Bounds on the barrier to linearity of AsH₂

AsH₂ lies in the yz plane, with z pointing from As along the bisector of its two equal bonds. The geometries, and the symmetries whose lowest states are wanted, are (each labelled in its own group):
∠HAsH | As–H | state | configuration
91° | 1.54 Å | ²B₁ in C₂v | 8a₁² 4b₂² 9a₁² 4b₁¹
160° | 1.53 Å | ²B₁ in C₂v | 8a₁² 4b₂² 9a₁² 4b₁¹
180° | 1.46 Å | ²B₃u in D₂h | 6ag² 3b₂u² 3b₁u² 3b₃u¹

At each geometry Ĥ is the Coulomb Hamiltonian of 7 electrons (28 more are frozen) in 6 orbitals: the highest occupied orbitals of restricted Hartree–Fock in cc-pVTZ, and the virtual combinations that complete the STO-3G space by largest overlap. Its rounded integrals define a finite-basis problem, not the continuum one. Bound the energy differences, in mEh, from k Lanczos steps on each Hartree–Fock (HF) determinant. Bounds are rounded outwards. Widths are taken from the printed bounds; other table entries, intermediate steps and diagnostics use unrounded values.

As exceptions, Ritz differences, bounds on differences and percentages based on them come from bounds that are already rounded. The percentage after “at least” is rounded down.

Count each spectrum from its own HF energy (−2235.380 Eh at 91°), so that the first Lanczos element is a₁ = 0. Later diagonal elements are a_k, and off-diagonal ones b_k. β is the second level rounded down, proved by an untimed Cholesky factorization of the whole matrix with its lowest state lifted. Percentages are the largest uncertified weights of excitations.
∠HAsH | HF energy | states | second level | β | largest part of b₁² | b₁ | a₂ | b₂
91° | 0 | 49 | 76% 4b₂ → 5b₂ | 387 | 23% 4b₂ 9a₁ → 5b₂ 10a₁ | 196.47 | 1198.11 | 369.15
160° | 102.74487 | 49 | 92% 9a₁ → 10a₁ | 153 | 22% 4b₂² → 10a₁² | 204.38 | 1131.38 | 449.85
180° | 131.1778 | 27 | 86% 3b₁u² → 7ag² | 435 | 32% 3b₂u² → 7ag² | 194.25 | 1255.10 | 485.76

The lowest Ritz value U is an upper bound, and Temple's U − σ²/(β − U) a lower one. Lehmann's, the best from the same moments, is the lowest level after adding the diagonal element that makes β an eigenvalue. Take k = 2. At 91°, U = 1198.11/2 − √(1198.11²/4 + 196.47²) ≈ −31.40, with the residual σ = 369.15×31.40/√(196.47² + 31.40²) = 58.26, so Temple gives −31.40 − 58.26²/418.40 ≈ −39.6. Lehmann's extra element is 387 + 369.15²/(1198.11 − 387 + 196.47²/387) = 536.6, which gives −38.7. At 180°, U = 1255.10/2 − √(1255.10²/4 + 194.25²) ≈ −29.38, with the residual σ = 485.76×29.38/√(194.25² + 29.38²) = 72.64, so Temple gives −29.38 − 72.64²/464.38 ≈ −40.8. Lehmann's extra element is 435 + 485.76²/(1255.10 − 435 + 194.25²/435) = 695.2, which gives −38.9.

To enclose the difference between 180° and 91° (uncertified, 131.1), start from that of the HF energies, add a bound on the first one's correlation energy, and subtract the opposite bound on the second's. The correlation energies shown use Lehmann's bound:
k | ms | correlation, 91° | correlation, 180° | Ritz difference (no bound) | Temple | Lehmann | width/difference
1 | 0.3 | [−99.8, 0] | [−86.8, 0] | 131.2 | [44.3, 231.0] | [44.3, 231.0] | 1.4
2 | 0.5 | [−38.7, −31.3] | [−38.9, −29.3] | 133.2 | [121.6, 141.5] | [123.5, 140.6] | 0.13
3 | 0.6 | [−34.30, −33.37] | [−35.0, −32.8] | 131.75 | [128.44, 132.87] | [129.54, 132.68] | 0.024
4 | 0.8 | [−33.89, −33.67] | [−34.07, −33.74] | 131.11 | [130.65, 131.43] | [130.77, 131.33] | 0.0043
6 | 1 | [−33.835, −33.827] | [−33.907, −33.898] | 131.11 | [131.094, 131.126] | [131.097, 131.115] | 0.00014

Against the uncertified −33.833 and −33.904, the printed upper bounds at k = 4 are off by 0.163 and 0.164, which cancel to 0.001 in their difference. In the enclosure they add, along with Lehmann's 0.057 and 0.166, to 0.55 before its own rounding. The first row to prove that 180° lies above 91° is k = 1. Correlation within this space lowers the difference by at least 0.047%.

∠HAsH | largest weights (uncertified) | correlation, k = 6 | above 91° | kJ/mol | CCSD(T), kJ/mol
91° | 97% ROHF | [−33.835, −33.827] | 0 | 0 | 0
160° | 95% ROHF | [−41.14, −41.01] | [95.431, 95.570] | [250.55, 250.92] | 247.3
180° | 97% ROHF and 1.5% 3b₂u² → 7ag² | [−33.907, −33.898] | [131.097, 131.115] | [344.19, 344.25] | 317.4

No other symmetry of the same spin in this space falls below these bounds. So in this model any path from 91° through the 180° geometry climbs at least 344.19 kJ/mol; other paths are not bounded. The last column, uncertified, correlates the valence electrons in all of cc-pVTZ. It puts 180° 7.8% below the middle of its interval, an effect of the small space that the bounds do not cover.